The three lowest ³P° levels of Be²⁺, with the nucleus screened at κ = 0.015

Two electrons move in continuous space around a fixed nucleus of charge 4. In atomic units,
H = p₁²/2 + p₂²/2 − 4exp(−0.015r₁)/r₁ − 4exp(−0.015r₂)/r₂ + 1/r₁₂.
The ³P° sector has L = 1, odd parity and antisymmetry in the positions of 1 and 2. Its continuum starts at E∞, the screened 1s energy of Be³⁺. Enclose its lowest levels E₁ ≤ E₂ ≤ E₃, relative to the binding energies Bₖ = E∞ − Eₖ, taking the bound on E₄ from a homotopy.

Bounds and the final ranges are rounded outwards (lower ends down, upper ends up), but Ritz values along the path to the nearest. Gaps, shortfalls and margins come from the printed numbers, unless stated otherwise.

The start. Dropping 1/r₁₂ leaves H(0), two electrons in −4exp(−0.015r)/r. Counting nodes in interval arithmetic gives −7.94016834 ≤ E∞ ≤ −7.94016833. Every other orbital lies above −2.0, and twice that exceeds E∞, so below E∞ one electron stays in 1s. Screening raises a level by between 0 and 0.06:
orbital | Coulomb | screened ≥ | Coulomb + 0.06
2p | −2.00000 | −1.94057 | −1.94000
3p | −0.88889 | −0.83028 | −0.82889
4p | −0.50000 | −0.44251 | −0.44000
5p | −0.32000 | −0.26392 | −0.26000
6p | −0.22222 | −0.16781 | −0.16222
7p | −0.16327 | −0.11073 | −0.10327
8p | −0.12500 | −0.07453 | −0.06500
9p | −0.09877 | −0.05055 | −0.03877
10p | −0.08000 | −0.03416 | −0.02000
Adding E∞, the lowest ³P° levels of H(0) are at least −9.8808 (1s2p), −8.7705 (1s3p), −8.3827 (1s4p), −8.2041 (1s5p), −8.1080 (1s6p), −8.0509 (1s7p), −8.0147 (1s8p), −7.9908 (1s9p) and −7.9744 (1s10p).

The homotopy. H(t) = H(0) + t/r₁₂ increases with t, so a lower bound on a level holds for all later t. Each step picks a t at which level j is still under the known bound ρ on level j + 1, and bounds level j by Temple's inequality, Eⱼ ≥ ⟨H⟩ − σ²/(ρ − ⟨H⟩), for a function of 165 terms with variance σ². It starts from H(0)'s level 7, and rounds each bound down:
t | known | ⟨H(t)⟩ | σ² | new
0.485 | E₇ ≥ −8.0147 | −8.01537 | 5.91e-7 | E₆ ≥ −8.0163
0.955 | E₆ ≥ −8.0163 | −8.01782 | 2.47e-6 | E₅ ≥ −8.0195
1 | E₅ ≥ −8.0195 | −8.06834 | 5.04e-6 | E₄ ≥ −8.0685
So the index falls from 7 to 4, and that level's Ritz value at t = 1 is −8.0683.

The lowest Ritz values along the path, in the homotopy's space of 165 terms:
t | E₁ | E₂ | E₃ | E₄ | E₅
0 | −9.8807 | −8.7704 | −8.3827 | −8.2041 | −8.1080
0.25 | −9.6597 | −8.6689 | −8.3248 | −8.1668 | −8.0821
0.5 | −9.4481 | −8.5726 | −8.2701 | −8.1318 | −8.0578
0.75 | −9.2467 | −8.4818 | −8.2188 | −8.0989 | −8.0352
1 | −9.0558 | −8.3965 | −8.1708 | −8.0683 | −8.0142

Temple and Lehmann. Take the bound on E₄ as ρ = −8.0685. No level lies between E₃ and ρ, so (H − E₃)(H + 8.0685) ≥ 0. Any ψ with ⟨H⟩ < −8.0685 and variance σ² then gives E₃ ≥ ⟨H⟩ − σ²/(−8.0685 − ⟨H⟩). Temple's bound uses the third Rayleigh–Ritz function, and Lehmann's the function that maximizes the right-hand side, among
ψ = [w₂P(Ω) + w₁P(Ω − 2)] exp(−4r₁ − 0.98r₂) + w₂P(Ω − 2) exp(−6r₁ − 6r₂) − (1 ↔ 2),
where wⱼ = xⱼ + iyⱼ, and each P(n) is any polynomial of degree n in r₁, r₂, r₁₂ (absent for n < 0). The table gives the Ritz upper bound, that function's variance, the two lower bounds, and the gap from Lehmann to Ritz.
Ω | terms | Ritz | σ² | Temple | Lehmann | gap/B₃ | seconds
1 | 4 | −0.63 | 27.9 | – | – | – | 0.02
2 | 12 | −8.11 | 0.111 | −10.8 | −8.43 | 1.4 | 0.07
3 | 28 | −8.164 | 0.0299 | −8.48 | −8.215 | 0.22 | 0.1
4 | 55 | −8.1702 | 0.00362 | −8.206 | −8.1750 | 0.021 | 0.3
5 | 96 | −8.17074 | 4.09e-4 | −8.1748 | −8.17139 | 0.0028 | 0.8
6 | 154 | −8.170772 | 3.64e-5 | −8.17113 | −8.170845 | 3.2e-4 | 2
Up to Ω = 1 the Ritz value exceeds −8.0685, so no lower bound is given. Interval arithmetic certifies −8.170845 ≤ E₃ ≤ −8.170772, and the upper bound gives the scale B₃ ≈ 0.2306.

A certificate of 10 terms:
ψ = (1 − 0.511r₂ + 0.0465r₁₂ − 0.135r₂² − 0.0158r₁₂² + 0.0443r₂³ + 0.00239r₂r₁₂²) w₂ exp(−4r₁ − 0.98r₂) + (−0.0444 + 0.0179r₂) w₁ exp(−4r₁ − 0.98r₂) + (0.628r₁₂) w₂ exp(−6r₁ − 6r₂) − (1 ↔ 2)
has ⟨H⟩ ≈ −8.1627 and σ² ≈ 0.00592. Subtracting 0.00592/0.0942 gives E₃ ≥ −8.226, which is 0.24 B₃ short of the upper bound. Refitting without each term in turn, with unrounded coefficients, multiplies the shortfall by 2.5, 1.6, 1.2, 1.6, 1.2, 4.4, 1.2, 1.4, 1.3, 1.3.

Where the slack in E₃ is. By quadrature, each range of the larger distance holds these shares of the Ritz function's probability and variance:
max(r₁, r₂) | probability at Ω = 5 | σ² at Ω = 2 | σ² at Ω = 5
below 0.1 | < 0.1% | 1.7% | 23.7%
0.1 to 1 | 2.3% | 79.4% | 52.1%
1 to 8 | 51.5% | 16.7% | 20.4%
8 to 20 | 46.2% | 2.2% | 3.8%
above 20 | < 0.1% | < 0.1% | < 0.1%

Level 2. The lower bound on E₃, rounded down, now serves as ρ = −8.171, with
ψ = [w₂P(Ω) + w₁P(Ω − 2)] exp(−4r₁ − 1.3r₂) + w₂P(Ω − 2) exp(−6r₁ − 6r₂) − (1 ↔ 2).
Ω | terms | Ritz | σ² | Temple | Lehmann | gap/B₂ | seconds
1 | 4 | −8.335 | 0.0858 | −8.86 | −8.84 | 1.1 | 0.03
2 | 12 | −8.390 | 0.0317 | −8.54 | −8.443 | 0.12 | 0.08
3 | 28 | −8.3962 | 0.00308 | −8.410 | −8.4018 | 0.012 | 0.1
4 | 55 | −8.396533 | 4.663e-4 | −8.3987 | −8.3976 | 0.0023 | 0.3
5 | 96 | −8.396549 | 5.17e-5 | −8.39678 | −8.39667 | 2.7e-4 | 0.9
6 | 154 | −8.396550 | 5.50e-6 | −8.396575 | −8.396564 | 3.1e-5 | 2
At Ω = 2, by the unrounded values, Lehmann gives up about 0.0028 in ⟨H⟩ to cut σ² from 0.0317 to 0.0119. So −8.396564 ≤ E₂ ≤ −8.396550, and the upper bound gives the scale B₂ ≈ 0.4564.

A certificate of 9 terms:
ψ = (1 − 0.47r₂ + 0.12r₁₂ − 0.017r₁r₂ + 0.019r₁r₁₂ − 0.039r₁₂² − 0.035r₂³ − 0.00076r₁r₂r₁₂ + 0.0051r₂r₁₂²) w₂ exp(−4r₁ − 1.3r₂) − (1 ↔ 2)
has ⟨H⟩ ≈ −8.3954 and σ² ≈ 0.00564. Subtracting 0.00564/0.2244 gives E₂ ≥ −8.421, which is 0.054 B₂ short of the upper bound. Refitted without each term in turn, the shortfall grows by factors of 7.9, 4.0, 2.3, 1.1, 1.1, 1.6, 11, 1.0, 1.2.

What mattered for E₂. With the space at Ω = 5 restricted in one way at a time, the unrounded bounds lie this far from the unrounded Ritz value at Ω = 6, in units of B₂:
restriction | terms | Ritz above | Lehmann below
full space | 96 | 1.9e-6 | 2.6e-4
without exp(−6r₁ − 6r₂) | 76 | 1.1e-5 | 0.0017
no r₁₂ in P | 41 | 8.5e-4 | 0.032
even powers of r₁₂ in P | 60 | 1.4e-4 | 0.020
P linear in r₁₂ | 68 | 1.1e-5 | 0.0023
P quadratic in r₁₂ | 84 | 2.1e-6 | 3.6e-4
only the factor w₂ | 76 | 2.6e-6 | 3.5e-4

Level 1. The lower bound on E₂, rounded down, now serves as ρ = −8.397, with
ψ = [w₂P(Ω) + w₁P(Ω − 2)] exp(−4r₁ − 2.5r₂) + w₂P(Ω − 2) exp(−6r₁ − 6r₂) − (1 ↔ 2).
Ω | terms | Ritz | σ² | Temple | Lehmann | gap/B₁ | seconds
0 | 1 | −8.68 | 1.306 | −13.3 | −13.3 | 4.1 | 0.01
1 | 4 | −8.99 | 0.282 | −9.47 | −9.20 | 0.19 | 0.02
2 | 12 | −9.050 | 0.0820 | −9.18 | −9.064 | 0.013 | 0.08
3 | 28 | −9.0553 | 0.0106 | −9.072 | −9.0566 | 0.0012 | 0.2
4 | 55 | −9.055820 | 8.17e-4 | −9.0571 | −9.055914 | 8.4e-5 | 0.4
5 | 96 | −9.0558448 | 6.34e-5 | −9.055942 | −9.055857 | 1.1e-5 | 0.8
6 | 154 | −9.0558461 | 3.70e-6 | −9.0558518 | −9.0558475 | 1.3e-6 | 2
At Ω = 2, by the unrounded values, Lehmann gives up about 0.0084 in ⟨H⟩ to cut σ² from 0.0820 to 0.0137. So −9.0558475 ≤ E₁ ≤ −9.0558461, and the upper bound gives the scale B₁ ≈ 1.116.

A certificate of 8 terms:
ψ = (1 + 0.8r₂ + 0.24r₁₂ − 0.19r₁r₂ + 0.2r₁r₁₂ − 0.044r₁₂² + 0.37r₂³) w₂ exp(−4r₁ − 2.5r₂) + (0.03r₁₂) w₁ exp(−4r₁ − 2.5r₂) − (1 ↔ 2)
has ⟨H⟩ ≈ −9.05423 and σ² ≈ 0.00466. Subtracting 0.00466/0.65723 gives E₁ ≥ −9.0614, which is 0.0050 B₁ short of the upper bound. Refitted without each term in turn, the shortfall grows by factors of 73, 25, 4.9, 2.1, 2.2, 1.6, 24, 1.2.

Uncertified moments of three trial functions for E₁, where a cusp is the mean logarithmic slope of ψ at contact:
function | Ritz, Ω = 2 | Lehmann, Ω = 2 | Ritz, Ω = 6
⟨r₁⟩ = ⟨r₂⟩ | 0.9461 | 0.8968 | 0.9782
⟨r₁₂⟩ | 1.595 | 1.503 | 1.658
⟨1/r₁₂⟩ | 0.7575 | 0.7992 | 0.7412
cusp in r₁ (Kato's value: −4) | −4.015 | −4.001 | −4.000

What the starting level buys:
start at t = 0 | steps in t | E₄ ≥ | margin over E₃'s upper bound, in B₃
E₄ ≥ −8.2041 | none | −8.2041 | too low
E₅ ≥ −8.108 | 0.665 | −8.1114 | 0.26
E₆ ≥ −8.0509 | 0.56, 1 | −8.0687 | 0.44
E₇ ≥ −8.0147 | 0.485, 0.955, 1 | −8.0685 | 0.44
E₈ ≥ −7.9908 | 0.42, 0.825, 1, 1 | −8.0685 | 0.44
E₉ ≥ −7.9744 | 0.365, 0.725, 1, 1, 1 | −8.0685 | 0.44

What follows. One unit of energy is about 27.211 eV, and the approximate values come from the lower ends. The last 2 columns show how far each lower bound falls short of the best upper one, divided by that level's scale.
k | Bₖ | ≈ Bₖ in eV | H(0) | Lehmann
1 | 1.1156777 to 1.1156792 | 30.4 | 0.74 | 1.3e-6
2 | 0.456381 to 0.456396 | 12.4 | 0.82 | 3.1e-5
3 | 0.230603 to 0.230677 | 6.27 | 0.92 | 3.2e-4
The fourth ³P° level is bound by at most 0.13.